The second electron miniband of an InAs/InP superlattice with six layers in 28.5 nm

At zero in-plane momentum, an electron's envelope u(z) has H = −(d/dz) p (d/dz) + V, with p = (38.1/m) meV nm² for a relative mass m. These model layers repeat without end:

layer | material | d (nm) | V (meV) | m
1 | InP | 3 | 600 | 0.08
2 | InAs | 8 | 0 | 0.023
3 | InP | 3.5 | 600 | 0.08
4 | InAs | 5 | 0 | 0.023
5 | InP | 3 | 600 | 0.08
6 | InAs | 6 | 0 | 0.023

Enclose miniband 2 for all Bloch vectors, in meV.

All bounds are rounded outwards (lower ones down, upper ones up). Widths, gaps and percentages come from the printed bounds.

A free (Neumann) cut lets u jump, so it can only lower the levels. A hard (Dirichlet) one forces u = 0, and can only raise them. Neither leaves any dependence on the Bloch vector. Cutting all six interfaces leaves boxes with levels V + p(jπ/d)², from j = 0 if free and j = 1 if hard. Here p ≈ 476.3, 1656.5, 476.3, 1656.5, 476.3, 1656.5 and pπ²/d² ≈ 522.3, 255.5, 383.7, 654.0, 522.3, 454.1. Rounded outwards, the free levels start 0, 0, 0 and the hard ones 256, 455, 654.

Cutting through the middles of layers 1, 3 and 5 leaves three wells.

between layers | lowest free levels ≥ | lowest hard levels ≤
1 and 3 | 82.97, 372.46 | 91.02, 417.09
3 and 5 | 140.44 | 158.87
5 and 1 | 114.14, 521.53 | 130.97, 633.96

Sorted, these put miniband 2 in [114.14, 130.97] and miniband 3 above 140.44, which proves a gap between them.

Each level is certified by a count. A layer's solution with end values u and w gives ⟨H − E⟩ = a(u² + w²) − 2buw, where q = √(|E − V|/p), a = pq cot qd and b = pq/sin qd (hyperbolic if E < V). Adding these forms gives an exact Schur complement, a cyclic matrix in which neighbouring interfaces couple by −b (the last by +b if u is antiperiodic). So the levels below E number Σ ⌊qd/π⌋, over layers with E > V, plus that matrix's negative pivots (Wittrick–Williams).

By Floquet theory the bottom of miniband 2 is the second antiperiodic level. At E = 121.67, with p and q unrounded in the later columns:

layer | E − V | q | qd | a | b
1 | −478.33 | 1.0022 | 3.007 | 479.630 | 47.331
2 | 121.67 | 0.2710 | 2.168 | −305.377 | 542.958
3 | −478.33 | 1.0022 | 3.508 | 478.147 | 28.632
4 | 121.67 | 0.2710 | 1.355 | 98.377 | 459.595
5 | −478.33 | 1.0022 | 3.007 | 479.630 | 47.331
6 | 121.67 | 0.2710 | 1.626 | −24.849 | 449.629

From the interface before layer 1, the diagonal is 454.781, 174.253, 172.770, 576.524, 578.007, 454.781 and the corner entry 449.629. These rounded entries have pivots 455, 169, −1568, 577, 212, 0.091, of the same signs as the exact ones, so the count is 0 + 1 = 1 and the bottom is above 121.67.

The top of miniband 2 is the second periodic level. At E = 121.85:

layer | E − V | q | qd | a | b
1 | −478.15 | 1.0020 | 3.006 | 479.542 | 47.349
2 | 121.85 | 0.2712 | 2.170 | −306.657 | 543.954
3 | −478.15 | 1.0020 | 3.507 | 478.058 | 28.646
4 | 121.85 | 0.2712 | 1.356 | 97.978 | 459.834
5 | −478.15 | 1.0020 | 3.006 | 479.542 | 47.349
6 | 121.85 | 0.2712 | 1.627 | −25.409 | 449.992

From the interface before layer 1, the diagonal is 454.133, 172.885, 171.401, 576.036, 577.520, 454.133 and the corner entry −449.992. These rounded entries have pivots 454, 168, −1590, 577, 211, −0.035, of the same signs as the exact ones, so the count is 0 + 2 = 2 and the top is below 121.85.

Bisecting on the same count gives the levels for each choice of cut:

cut at | bottom ≥ | top ≤ | excess over the last row's width | time
every interface | 0 | 455 | 2.7×10⁵% | –
every barrier | 114.14 | 130.97 | 9742% | 0.3 s
middle of layer 1 only | 117.47 | 125.54 | 4619% | 81 ms on average
middle of layer 2 only | 86.7 | 150.2 | 3.7×10⁴% | –
middle of layer 3 only | 121.650 | 121.858 | 22% | –
middle of layer 4 only | 121.05 | 122.52 | 760% | –
middle of layer 5 only | 118.41 | 126.77 | 4789% | –
middle of layer 6 only | 120.7 | 149.3 | 1.7×10⁴% | –
no cut | 121.677 | 121.848 | – | 72 ms

The free cut in layer 1 loses about 4.2 at the bottom. Adding γu² just after it and subtracting γu² just before it changes nothing in the uncut crystal, but makes the bound 120.324 at γ = −270, 121.676 at γ = −550 and 93.558 at γ = −1100 meV nm. These γ are chosen from the uncut crystal's edge state, as about half, once and twice its p(du/dz)/u ≈ −548 there.

With no cut, the bottom is also at most 121.678 and the top at least 121.847, so the width lies in [0.169, 0.171]. Miniband 1 ends in [86.617, 86.618], so the gap below lies in [35.059, 35.061]. Miniband 3 starts in [150.196, 150.197], so the gap above lies in [28.348, 28.350].